Contact forces on a line: energy bounds for AABBC with masses 6 : 1 : 1

Particles on a continuous line, at zero total momentum, have H = Σpᵢ²/2mᵢ − Σgᵢⱼ δ(xᵢ − xⱼ), with ħ = 1, masses m_A = 6, m_B = 1 and m_C = 1, and couplings g_AA = 0, g_AB = 4, g_AC = 2, g_BB = 1 and g_BC = 3. Like particles are bosons. Bound the bottom E of the spectrum of AABBC, and test its stability.

Bounds given as decimals are rounded outwards (lower ones down, upper ones up), and decimal values of ε down. Percentages come from the printed numbers.

Pairs. If the kinetic energy is shared out as Σaᵢⱼpᵢⱼ², with pᵢⱼ conjugate to xᵢ − xⱼ, each attractive pair contributes at least −g²/4a. With μ the reduced mass, the naive a = 1/(8μ) drops the pairs' overall motion, and Hall and Post's a = (mᵢ + mⱼ)/(2μΣm) does not. Their optimized version also mixes spectators' momenta into each pᵢⱼ (particles are numbered alphabetically). Percentages are gaps to the best upper bound, relative to its size.
The attractive pairs AB, AC, BB and BC get a = (7/48, 7/48, 1/4, 1/4) and E ≥ 4 × (−192/7) + 2 × (−48/7) − 1 + 2 × (−9) = −997/7 (128%), or a = (49/180, 49/180, 2/15, 2/15) and E ≥ 4 × (−720/49) + 2 × (−180/49) − 15/8 + 2 × (−135/8) ≥ −101.75 (63%). With p₁₃ = (p₁ − p₃)/2 + (9/53)p₂ + (57/212)p₄ + (43/212)p₅, p₁₅ = (p₁ − p₅)/2 + (71/282)p₂ + (13/47)(p₃ + p₄), p₃₄ = (p₃ − p₄)/2 and p₃₅ = (p₃ − p₅)/2 + (35/368)(p₁ + p₂) + (21/368)p₄, the shares can be a = (0.32824, 0.19083, 0.098642, 0.31900), rounded down, and E ≥ −75.87 (21%).

Orderings. Cut space into the orderings of the particles, and split each contact's g into shares y and y′ for the two orderings that meet there. In one ordering, give the particles numbers u that step up by y from left to right. Completing the squares |∂ᵢΨ + 2mᵢuᵢΨ|², with Σmu shifted to 0, absorbs those shares and leaves the energy ε = −2[Σmu² − (Σmu)²/Σm], so E ≥ min ε. One choice is y = g/2. Another is Barta's, 2mᵢuᵢ = −∂ᵢ ln ψ for ψ = exp(−Σκᵢⱼ|xᵢ − xⱼ|) with κ = μg, and then ε is ψ's local energy. Mirror images are counted together.
Here κ = 0 (AA), 24/7 (AB), 12/7 (AC), 1/2 (BB) and 3/2 (BC).
ordering | ε for y = g/2 | 2mu from ψ | its ε
AABBC | −643/15 | −60/7, −60/7, 34/7, 41/7, 45/7 | −433/7
AABCB | −339/5 | −60/7, −60/7, 34/7, 24/7, 62/7 | −484/7
AACBB | −403/15 | −60/7, −60/7, 3/7, 55/7, 62/7 | −577/7
ABABC | −2647/15 | −60/7, −2, −12/7, 41/7, 45/7 | −2263/49
ABACB | −147 | −60/7, −2, −12/7, 24/7, 62/7 | −2620/49
ABBAC | −2122/15 | −60/7, −2, −1, 36/7, 45/7 | −1543/49
ABBCA | −2323/15 | −60/7, −2, −1, 3, 60/7 | −943/49
ABCAB | −786/5 | −60/7, −2, 0, 12/7, 62/7 | −2332/49
ABCBA | −303 | −60/7, −2, 0, 2, 60/7 | −796/49
ACABB | −913/15 | −60/7, −3, −36/7, 55/7, 62/7 | −4063/49
ACBAB | −2392/15 | −60/7, −3, 1, 12/7, 62/7 | −2479/49
BAABC | −583/15 | −62/7, −12/7, −12/7, 41/7, 45/7 | −3799/49
BAACB | −111/5 | −62/7, −12/7, −12/7, 24/7, 62/7 | −4156/49
BABAC | −2188/15 | −62/7, −12/7, −1, 36/7, 45/7 | −3079/49
BACAB | −60 | −62/7, −12/7, 0, 12/7, 62/7 | −3868/49
BBAAC | −313/15 | −62/7, −55/7, 36/7, 36/7, 45/7 | −4663/49
Halving is limited by ABCBA, where u = (0, 2, 7/2, 5, 7) and E ≥ −2[1341/4 − (105/2)²/15] = −303 (384%). Barta's choice is limited by BBAAC, and gives E ≥ −4663/49 (52%).

Best shares. Maximizing min ε, with y + y′ ≥ g at each contact, is a convex problem, whose solution is rounded here. The last column compares its multipliers with the orderings' probabilities in the best one-term trial state, each rounded so that they add up to 1.
ordering | y | ε | probability
AABBC | 0, 2.99, 0.5, 0.85 | −64.31 | 0.064 / 0.063
AABCB | 0, 2.88, −0.16, 2.15 | −64.21 | 0.055 / 0.050
AACBB | 0, 0.91, 3.16, 0.5 | −64.40 | 0.046 / 0.040
ABABC | 0.5, 1.01, 2.67, 0.72 | −64.50 | 0.067 / 0.077
ABACB | 0.37, 1.12, 1.71, 2.28 | −64.31 | 0.057 / 0.061
ABBAC | 0.7, 0.5, 1.33, 2.35 | −64.01 | 0.045 / 0.066
ABBCA | 0.81, 0.5, 2.11, −0.35 | −64.70 | 0.017 / 0.035
ABCAB | 0.6, 1.24, 0.29, 3.3 | −64.05 | 0.042 / 0.053
ABCBA | 0.7, 0.89, 0.89, 0.7 | −63.85 | 0.009 / 0.018
ACABB | −0.21, 1.09, 3.37, 0.5 | −64.24 | 0.052 / 0.049
ACBAB | −0.31, 1.76, 0.63, 3.19 | −64.29 | 0.042 / 0.052
BAABC | 3.5, 0, 2.96, 0.45 | −64.19 | 0.135 / 0.115
BAACB | 3.63, 0, 1.55, 2.55 | −64.24 | 0.110 / 0.092
BABAC | 3.3, 0.44, 1.04, 2.31 | −64.35 | 0.100 / 0.098
BACAB | 3.4, 0.45, 0.45, 3.4 | −64.15 | 0.045 / 0.039
BBAAC | 0.5, 3.56, 0, 2.21 | −64.19 | 0.114 / 0.092
So E ≥ −64.70, and with six decimals in y, E ≥ −64.25 (2.7%, 0.1 s).

Upper bounds. The state exp(−Σ c × gap between neighbours) is continuous if each rate c depends only on the two groups that the gap separates, and an ordering then has weight Π1/c, as does its mirror image.
Barta's ψ has c = 60/7 (A|ABBC), 62/7 (B|AABC), 45/7 (C|AABB), 120/7 (AA|BBC), 74/7 (AB|ABC), 81/7 (AC|ABB), 117/7 (BB|AAC) and 86/7 (BC|AAB), and the weighted mean of its ε gives E ≤ −57.65. Rates (12, 8, 6.4, 17, 14, 14, 15, 12) give −61.57, and a sum of six such terms gives −62.56 (7.2 s).

Result. The same method bounds the fragments, whose energies are the break-up thresholds. For the whole cluster, −64.25 ≤ E ≤ −62.56. The thresholds obey E(AABB) ≥ −41.14, E(AABC) ≥ −31.11, E(ABBC) ≥ −29.71 and E(ABC) + E(AB) ≥ −20.83, and the rest are no lower than the last, so AABBC is stable by at least 21.